Free energy of the spin-½ Heisenberg antiferromagnet in a field on the triangular lattice with two types of bond at T = 5

The infinite triangular lattice has sites A and B in each cell (x,y). With a bare letter meaning cell 0, the bonds of type 1 are the translates of A–A(0,1), A–B, A–B(−1,0), A–B(0,−1) and A–B(−1,−1); those of type 2 are the translates of B–B(0,1). Each site has Pauli matrices σ = (X, Y, Z), and H is the sum of σᵢ·σⱼ over bonds of type 1, (1/2) σᵢ·σⱼ over bonds of type 2 and −Zᵢ over sites. Bound f = −T ln tr e^(−H/T) per site.

Bounds are rounded outwards (lower ones down, upper ones up). Gaps and their scale Δ come from the printed numbers, and Δ is rounded up.

Cover the lattice with copies of a tile of N sites. The product of their Gibbs states gives Nf ≤ −T ln tr e^(−H_tile/T) + ⟨cut bonds⟩ (Gibbs–Bogoliubov). For a lower bound, put bonds related by H's symmetries in one class, and divide each coupling in the tile by the share of its class that the tiles keep. H is then the mean of that tiling's symmetric images, and as f is concave in H, Nf is at least the scaled tile's free energy.

The tile 1 = A, 2 = B has these levels, with Sᶻ = ΣZᵢ/2.
total spin 0: −3
total spin 1: 1
These are without the field, which adds −2 Sᶻ.
The trace is e^(3/5) + e^(1/5) + e^(−1/5) + e^(−3/5) ≈ 4.41106, and the cut bonds add 0.10462, so f ≤ −3.6579. It lacks a class of bond, and so gives no lower bound.

The tile 1 = B(−1,0), 2 = A, 3 = B, 4 = A(0,1), repeated by (2,0) and (1,1), has these levels.
total spin 0: −7, −3
total spin 1: −3 (×2), 1
total spin 2: 5
These are without the field, which adds −2 Sᶻ.
The trace is e^(7/5) + 2e^(1) + 3e^(3/5) + 3e^(1/5) + 2e^(−1/5) + … ≈ 22.137, and the cut bonds add 0.0845, so f ≤ −3.8504.

These are the bounds from the tiles found to keep the most squared coupling, with times that leave out that search.
N | bonds kept | f ≥ | f ≤ | time
2 | 1 of 6 | – | −3.6579 | 0.02 s
4 | 5 of 12 | – | −3.8504 | 0.02 s
6 | 9 of 18 | −4.7510 | −3.8757 | 0.05 s
8 | 14 of 24 | −4.5957 | −3.9355 | 0.1 s
10 | 19 of 30 | −4.5083 | −3.9551 | 0.3 s
12 | 24 of 36 | −4.4620 | −3.9683 | 6 s

Now order the sites by y, then x, then letter. Give each a shield, a few earlier sites, and let h be its bonds to earlier sites plus its field. By strong subadditivity, f is at least the mean over sites of ⟨h⟩ − T[S(site and shield) − S(shield)]. Each term alone is at least −T ln λmax(R), where R is e^(−h/T) traced over the site.
A has the earlier neighbours B(−1,0), B(0,−1), A(0,−1), B(−1,−1), and R spans 2.040 to 3.657. Its shield then grows by B(1,−1).
B has the earlier neighbours A, B(0,−1), and R has eigenvalues 2.067, 2.129, 2.270, 2.392. Its shield then grows by B(1,−1), B(−1,0), A(1,−1).
So −(5/2) ln(3.657 × 2.392) gives f ≥ −5.43. The Markov entropy decomposition instead minimizes that mean over density matrices that agree wherever their images under H's symmetries overlap, with shields grown to k sites. Its gap to the best tiling's f ≤ −3.9683 is given relative to Δ = 0.732, the most that the best lower bound lets f lie below −T ln 2.
k | unknown averages | f ≥ | gap/Δ | time
2 | 124 | −4.3326 | 50% | 0.5 s
3 | 145 | −4.3253 | 49% | 0.4 s
4 | 217 | −4.2497 | 38% | 0.4 s
5 | 933 | −4.1970 | 31% | 6 s

These are some uncertified averages in the density matrices that attain those bounds.
average | k = 2 | k = 3 | k = 5
⟨XX⟩ on A, A(0,1) | −0.143 | −0.148 | −0.142
⟨ZZ⟩ on A, A(0,1) | −0.139 | −0.144 | −0.139
⟨XX⟩ on A, B | −0.206 | −0.205 | −0.170
⟨ZZ⟩ on A, B | −0.199 | −0.198 | −0.162
⟨XX⟩ on B, B(0,1) | −0.022 | −0.011 | −0.041
⟨ZZ⟩ on B, B(0,1) | −0.014 | −0.002 | −0.032
⟨Z⟩ on A | 0.065 | 0.064 | 0.064
⟨Z⟩ on B | 0.094 | 0.095 | 0.099
⟨ZZ⟩ on B(−1,0), B(0,−1) | 0.067 | 0.013 | 0.030

With translations as the only lattice symmetry, k = 4 gives −4.2661. For comparison, the high-temperature series −T ln 2 − (71/16)T⁻¹ + (75/16)T⁻² + (191/384)T⁻³ is no bound. It is set beside the bounds on f here.
T | k = 4 ≥ | tiles ≤ | series
20 | −14.094 | −14.010 | −14.073
10 | −7.370 | −7.211 | −7.328
5 | −4.250 | −3.968 | −4.162
5/2 | −3.006 | −2.553 | −2.726
5/4 | −2.690 | −2.043 | −1.162